A strict-correlation bound on the ground state of six electrons hopping on 6 sites of a triangular lattice

A finite lattice model has six spin-½ electrons, at most two per site. Along two unit vectors at 60°, the sites are A (1,0), B (2,0), C (1,1), D (0,2), E (1,2), F (0,3):

  A B
   C
  D E
   F

The Coulomb pair energy 60/r is rounded to w = 60, 35, 30, 23 at squared distances r² = 1, 3, 4, 7. A pair on one site has w = 120. A trap 3r² around C gives the rounded site energies v = A 3, B 3, C 0, D 3, E 3, F 9. With n_i counting the particles on site i, the Hamiltonian is Ĥ = T + Σ v_i n_i + W, where W is the total repulsion and T hops with amplitude −t = −5 along the bonds AB, AC, BC, CD, CE, DE, DF, EF. E₀ is its lowest eigenvalue.

Bounds are rounded outwards (lower ones down, upper ones up). Gaps come from the printed numbers.

The pair energies are
    A   B   C   D   E   F
A 120  60  60  35  30  23
B     120  60  30  35  23
C         120  60  60  35
D             120  60  60
E                 120  60
F                     120

Upper bounds. Without hopping, a best configuration (list of occupied sites) is AABDEF, with repulsion 684 and site energy 24, so E₀ ≤ 708. A trial vector from diagonalizing 400 states of least |S_z| gives E₀ ≤ 693.35, with ⟨n⟩ = A 1.36, B 1.36, C 0.29, D 0.97, E 0.97, F 1.04 (rounding makes them total 5.99). Gaps are relative to the 14.65 that hopping gains.

Lower bounds. For any potential u, Ĥ = (T + Σ (v_i + u_i) n_i) + (W − Σ u_i n_i). The first part describes free fermions, and is at least the sum of its lowest filled levels, which are rounded down here. The second is classical, and is at least its minimum over the 141 configurations.
1. Take u = 0. The filled levels sum to −2·11.83 − 2·3.81 + 2·7.01 = −17.26. The classical minimum is 684, at AABDEF (tied with ABBDEF). So E₀ ≥ 666.74 (gap 182%).
2. Take u = −v, which leaves bare hopping. The filled levels sum to −2·14.22 − 2·7.54 + 2·2.53 = −38.46. The classical minimum is 684 + 24 = 708, at AABDEF (tied with ABBDEF). So E₀ ≥ 669.54 (gap 163%).
3. Take the mean field of the trial occupations, Σ_{j≠i} w_ij ⟨n_j⟩ + 60⟨n_i⟩, rounded and shifted: u = (16, 16, 81, 33, 33, 0). The filled levels sum to 2·6.86 + 2·13.24 + 2·24.00 = 88.20. The classical minimum is 691 − 179 = 512, at ABCDEF. So E₀ ≥ 600.20 (gap 636%).
4. Maximize over u, which is Kohn–Sham theory with the strictly correlated functional, and round: u = (3, 3, 10, 3, 3, 0). The filled levels sum to −2·6.89 − 2·0.88 + 2·11.00 = 6.46. The classical minimum is 684 − 15 = 669, at AABDEF (tied with ABBDEF and ABCDEF). So E₀ ≥ 675.46 (gap 122%).

Before u is rounded, mixtures of the free ground states and of the classical minima share one density, A 1.13, B 1.15, C 0.71, D 1.00, E 1.00, F 1.00 (uncertified; rounding makes them total 5.99). The gap of 17.89 has two sources: the trial vector lies 13.60 above step 4's sum of levels and 4.29 above its classical minimum. Eight of the vector's likeliest configurations are
configuration | repulsion W | Σu | W − Σu above its minimum | probability
AABDEF | 684 | 15 | 0 | 0.331
ABBDEF | 684 | 15 | 0 | 0.331
ABCDEF | 691 | 22 | 0 | 0.247
ABCDFF | 707 | 19 | 19 | 0.0076
ABCEFF | 707 | 19 | 19 | 0.0076
ABBDDF | 739 | 15 | 55 | 0.0064
AABEEF | 739 | 15 | 55 | 0.0064
AABEFF | 713 | 12 | 32 | 0.0058

Changing the hopping, with u optimized anew and each gap relative to that hopping's gain:
t | E₀ ≥, with u = 0 | E₀ ≥, best u | E₀ ≤ | gap
1 | 691.4 | 702.74 | 706.29 | 208%
3 | 680.0 | 689.54 | 700.69 | 153%
5 | 666.7 | 675.46 | 693.35 | 122%
10 | 630.2 | 639.95 | 669.25 | 76%
30 | 477.6 | 495.92 | 541.66 | 27%
100 | −60.0 | −32.39 | 28.90 | 9.0%